Critical couplings of the tail 1/r³ + 4/r⁶ outside a hard core in two dimensions, from Birman–Schwinger traces

In the continuum in two dimensions, H = −∇² − g v(r) (ħ = 1, mass ½), with v(r) = 1/r³ + 4/r⁶ outside a hard core at r = 1, where the wavefunction vanishes. Bound states with |m| = 1 appear at couplings g₁ < g₂ < …. Bound the first two from the sums Tₙ = Σⱼ gⱼ⁻ⁿ, then repeat for |m| = 2 and for |m| = 3.

Bounds are rounded outwards (lower ones down, upper ones up). Percentages come from the printed numbers.

At zero energy the decaying radial function is f/r, with f″ − f′/r = −g v f and f(∞) = 1. It fits the core when the Jost function D(g) = f(1) vanishes. In f = Σ(−g)ⁿfₙ, with f₀ = 1, the step from v fₙ to fₙ₊₁ turns r^(−p) into r^(2−p)/((p − 2)p). With D = Σ(−g)ⁿdₙ:

v f₀ = 1/r³ + 4/r⁶
f₁ = 1/(3r) + 1/(6r⁴)
d₁ = 1/3 + 1/6 = 1/2 = 0.5
v f₁ = 1/(3r⁴) + 3/(2r⁷) + 2/(3r¹⁰)
f₂ = 1/(24r²) + 3/(70r⁵) + 1/(120r⁸)
d₂ = 1/24 + 3/70 + 1/120 = 13/140 ≈ 0.09285714
v f₂ = 1/(24r⁵) + 22/(105r⁸) + 151/(840r¹¹) + 1/(30r¹⁴)
f₃ = 1/(360r³) + 11/(2520r⁶) + 151/(83160r⁹) + 1/(5040r¹²)
d₃ = 1/360 + 11/2520 + 151/83160 + 1/5040 = 1523/166320 ≈ 0.009157047
v f₃ = 1/(360r⁶) + 13/(840r⁹) + 229/(11880r¹²) + 1241/(166320r¹⁵) + 1/(1260r¹⁸)
f₄ = 1/(8640r⁴) + 13/(52920r⁷) + 229/(1425600r¹⁰) + 1241/(32432400r¹³) + 1/(362880r¹⁶)
d₄ = 1/8640 + 13/52920 + 229/1425600 + 1241/32432400 + 1/362880 ≈ 0.0005630486
d₅ ≈ 0.00002370607, d₆ ≈ 7.271059×10⁻⁷

Decimals are shown rounded, and later steps use unrounded values. D is the determinant Π(1 − g/gⱼ) of a positive kernel, so T₁ = d₁, T₂ = d₁T₁ − 2d₂, and so on by Newton's identities:

T₂ = 1/4 − 13/70 = 9/140 ≈ 0.06428571
T₃ = 9/280 − 13/280 + 1523/55440 = 731/55440 ≈ 0.01318543
T₄ = 731/110880 − 117/19600 + 1523/332640 − 1022617/454053600 = 1339301/454053600 ≈ 0.002949654
T₅ ≈ 0.0006761394, T₆ ≈ 0.0001562072

Positivity means Tₙ^(−1/n) < g₁ < Tₙ₋₁/Tₙ. By Bonferroni's inequalities, the first zero of D cut off at order n is a lower bound for odd n and an upper one for even n. A validated node count gives 4.31068 < g₁ < 4.31069, and brackets give each printed bound's relative error, from the middle of that interval.

n | Tₙ^(−1/n) | Tₙ₋₁/Tₙ | zero at order n
1 | 2.00 (54%) | none | 2.00 (54%)
2 | 3.94 (8.6%) | 7.78 (80%) | none
3 | 4.232 (1.8%) | 4.88 (13%) | 3.47 (20%)
4 | 4.290 (0.48%) | 4.48 (3.9%) | none
5 | 4.3051 (0.13%) | 4.363 (1.2%) | 4.251 (1.4%)
6 | 4.3090 (0.039%) | 4.329 (0.42%) | 4.3176 (0.16%)

Four traces also define a 2×2 Ritz problem, (T₁ − gT₂)(T₃ − gT₄) = (T₂ − gT₃)², or g² − 39.78345g + 156.0441 = 0. Its roots G₁ ≈ 4.41152 and G₂ ≈ 35.372 give g₁ ≤ 4.42, 1.5 times closer than T₃/T₄, and g₂ ≤ 35.4. Taking G₂⁻⁴ ≈ 6.39×10⁻⁷ out of T₄ raises that trace's bound from 4.29098 to g₁ ≥ 4.29121, which removes 1.2% of its error. Taking G₁⁻² ≈ 0.051383 out of T₂ gives g₂ ≥ 8.8, which is 26% below the node count's g₂ ≈ 11.939.

For |m| = 2, the divisor is (p − 2)(p + 2):
v f₀ = 1/r³ + 4/r⁶
f₁ = 1/(5r) + 1/(8r⁴)
d₁ = 1/5 + 1/8 = 13/40 = 0.325
v f₁ = 1/(5r⁴) + 37/(40r⁷) + 1/(2r¹⁰)
f₂ = 1/(60r²) + 37/(1800r⁵) + 1/(192r⁸)
d₂ = 1/60 + 37/1800 + 1/192 = 611/14400 ≈ 0.04243056
v f₂ = 1/(60r⁵) + 157/(1800r⁸) + 1259/(14400r¹¹) + 1/(48r¹⁴)
f₃ = 1/(1260r³) + 157/(108000r⁶) + 1259/(1684800r⁹) + 1/(9216r¹²)
d₃ = 1/1260 + 157/108000 + 1259/1684800 + 1/9216 = 2927767/943488000 ≈ 0.003103131
d₄ ≈ 0.0001471541
T₂ = 169/1600 − 611/7200 = 299/14400 ≈ 0.02076389
T₃ = 3887/576000 − 7943/576000 + 2927767/314496000 = 713191/314496000 ≈ 0.002267727
T₄ ≈ 0.0007370112 − 0.0008810233 + 0.0010085176 − 0.0005886163 ≈ 0.0002758892
Then g² − 72.66366g + 522.0118 = 0, so 7.759 ≤ g₁ ≤ 8.09 and, from T₃, 13.8 ≤ g₂ ≤ 64.6.

For |m| = 3, the divisor is (p − 2)(p + 4):
v f₀ = 1/r³ + 4/r⁶
f₁ = 1/(7r) + 1/(10r⁴)
d₁ = 1/7 + 1/10 = 17/70 ≈ 0.2428571
v f₁ = 1/(7r⁴) + 47/(70r⁷) + 2/(5r¹⁰)
f₂ = 1/(112r²) + 47/(3850r⁵) + 1/(280r⁸)
d₂ = 1/112 + 47/3850 + 1/280 = 761/30800 ≈ 0.02470779
v f₂ = 1/(112r⁵) + 369/(7700r⁸) + 807/(15400r¹¹) + 1/(70r¹⁴)
f₃ = 1/(3024r³) + 41/(61600r⁶) + 269/(693000r⁹) + 1/(15120r¹²)
d₃ = 1/3024 + 41/61600 + 269/693000 + 1/15120 = 4021/2772000 ≈ 0.001450577
d₄ ≈ 0.00005648813
T₂ = 289/4900 − 761/15400 = 1031/107800 ≈ 0.009564007
T₃ = 17527/7546000 − 12937/2156000 + 4021/924000 = 1387/2058000 ≈ 0.0006739553
T₄ ≈ 0.000163674858 − 0.000236305508 + 0.000352283034 − 0.000225952535 ≈ 0.00005369985
Then g² − 111.0944g + 1216.180 = 0, so 11.68 ≤ g₁ ≤ 12.32 and, from T₃, 19.3 ≤ g₂ ≤ 98.8.

In these two cases node counts give g₁ ≈ 7.8159 and 11.797, and g₂ ≈ 19.464 and 27.398, so g₂/g₁ goes from 2.77 to 2.49 and 2.32. Bargmann's 1/T₁ now falls short of g₁ by 61% and 65%, and T₂^(−1/2) by 11% and 13%. These intervals don't order the second |m| = 1 level and the first |m| = 3 level, which the node count puts at g ≈ 11.939 and 11.797.